Three-spin clusters in a Heisenberg magnet on a graph of five sites and five bonds

Site i has spin sᵢ and spin vector Sᵢ (ħ = 1). Enclose the lowest eigenvalue E₀ of
  (a) H = S₁·S₂ + S₂·S₃ + 3S₂·S₄ + 3S₂·S₅ + 3S₄·S₅, with all spins 1/2
  (b) H = 2S₁·S₂ + 3S₂·S₃ + S₂·S₄ + S₂·S₅ + 2S₄·S₅, with all spins 1/2
  (c) H = 2S₁·S₂ + 2S₂·S₃ + S₂·S₄ + S₂·S₅ + 4S₄·S₅, with all spins 1/2
  (d) H = S₁·S₂ + 4S₂·S₃ + S₂·S₄ + S₂·S₅ + 2S₄·S₅, with all spins 1/2

Bounds are rounded outwards (lower ones down, upper ones up). Percentages come from the rounded numbers as printed.

(a) Giving each term its own lowest eigenvalue, E₀ ≥ −33/4. On the doublets of three spins ½, the swaps 2Sᵢ·Sⱼ + ½ act as reflections in mirrors 60° apart. So a cluster with couplings u, v, w has the levels −(u + v + w)/4 ± R/2, with R² = u² + v² + w² − uv − uw − vw, and a quartet at (u + v + w)/4. Split H into these parts:
  S₁·S₂ + S₂·S₃ has R² = 1 + 1 − 1 = 1, minimum −1
  3S₂·S₄ + 3S₂·S₅ + 3S₄·S₅ has R² = 9 + 9 + 9 − 9 − 9 − 9 = 0, minimum −9/4
So E₀ ≥ −13/4 = −3.25.

For an upper bound, take the state with
  S₁ + S₃ (spin 1) and S₂ coupled to spin 1/2 up, with scalar product −1 and ⟨S₁ᶻ⟩ = ⟨S₃ᶻ⟩ = 1/3, ⟨S₂ᶻ⟩ = −1/6
  the singlet S₄·S₅ = −3/4
In a group of sites at its largest spin p, Sᵢ acts as sᵢ/p times the group's spin, and an inner bond gives sᵢsⱼ. The moments follow from a rule: if spins p and q are coupled to total spin S with Sᶻ = S, the first has the mean z component [S(S+1) + p(p+1) − q(q+1)]/(2S + 2). A bond between separate factors of the state gives ⟨Sᵢᶻ⟩⟨Sⱼᶻ⟩. This gives ⟨H⟩ = −1/2 − 1/2 + 3·(−3/4) = −13/4 = −3.25. The bounds meet, so E₀ = −13/4 = −3.25.

(b) Term by term, E₀ ≥ −27/4. Split H into these parts:
  S₄·S₅ ≥ −3/4
  2S₁·S₂ + 3S₂·S₃ has R² = 4 + 9 − 6 = 7, minimum −5/4 − √7/2
  S₂·S₄ + S₂·S₅ + S₄·S₅ has R² = 1 + 1 + 1 − 1 − 1 − 1 = 0, minimum −3/4
The shared terms add up: 1 + 1 = 2 for S₄·S₅. So E₀ ≥ −11/4 − √7/2 ≥ −4.0729.

For an upper bound, take −a + 2b, where a = (1,2)(4,5), b = (2,3)(4,5) are products of singlets (↑↓ − ↓↑)/√2, with the free spin up. Between two of them, Sᵢ·Sⱼ is −3/4 or 3/4 times the overlap if their bonds link i to j in an odd or even number of steps, and otherwise 0. So
  ⟨a|H|a⟩ = (3/4)(−2 − 2) = −3
  ⟨a|b⟩ = −1/2, ⟨a|H|b⟩ = (−3/8)(−2 − 3 − 2) = 21/8
  ⟨b|H|b⟩ = (3/4)(−3 − 2) = −15/4
and ⟨H⟩ = [−3 − 4·(21/8) + 4·(−15/4)]/[1 − 4·(−1/2) + 4] = −57/14 ≤ −4.0714.

Hence −4.0729 ≤ E₀ ≤ −4.0714, a gap of 0.037% of the trial energy's depth below the spectrum's mean (at 0). Numerically (uncertified) E₀ ≈ −4.07288, so the upper bound has all of the slack, but for rounding.

(c) Term by term, E₀ ≥ −15/2. Split H into these parts:
  3S₄·S₅ ≥ −9/4
  2S₁·S₂ + 2S₂·S₃ has R² = 4 + 4 − 4 = 4, minimum −2
  S₂·S₄ + S₂·S₅ + S₄·S₅ has R² = 0, minimum −3/4
Here 3 + 1 = 4 for S₄·S₅. So E₀ ≥ −5.

For an upper bound, take the state with
  S₁ + S₃ (spin 1) and S₂ coupled to spin 1/2 up, with scalar product −1 and ⟨S₁ᶻ⟩ = ⟨S₃ᶻ⟩ = 1/3, ⟨S₂ᶻ⟩ = −1/6
  the singlet S₄·S₅ = −3/4
This gives ⟨H⟩ = 2·(−1/2) + 2·(−1/2) + 4·(−3/4) = −5. The bounds meet, so E₀ = −5.

(d) Term by term, E₀ ≥ −27/4. Split H into these parts:
  S₄·S₅ ≥ −3/4
  S₁·S₂ + 4S₂·S₃ has R² = 1 + 16 − 4 = 13, minimum −5/4 − √13/2
  S₂·S₄ + S₂·S₅ + S₄·S₅ has R² = 0, minimum −3/4
Here 1 + 1 = 2 for S₄·S₅. So E₀ ≥ −11/4 − √13/2 ≥ −4.5528.

For an upper bound, take 5a − b, where a = (2,3)(4,5), b = (1,2)(4,5). Between two of them, Sᵢ·Sⱼ is −3/4 or 3/4 times the overlap if their bonds link i to j in an odd or even number of steps, and otherwise 0. So
  ⟨a|H|a⟩ = (3/4)(−4 − 2) = −9/2
  ⟨a|b⟩ = −1/2, ⟨a|H|b⟩ = (−3/8)(−1 − 4 − 2) = 21/8
  ⟨b|H|b⟩ = (3/4)(−1 − 2) = −9/4
and ⟨H⟩ = [25·(−9/2) − 10·(21/8) − 9/4]/[25 − 10·(−1/2) + 1] = −141/31 ≤ −4.5483.

Hence −4.5528 ≤ E₀ ≤ −4.5483, a gap of 0.099% of the trial energy's depth below the spectrum's mean (at 0). Numerically E₀ ≈ −4.55278, so the upper bound has all of the slack, but for rounding.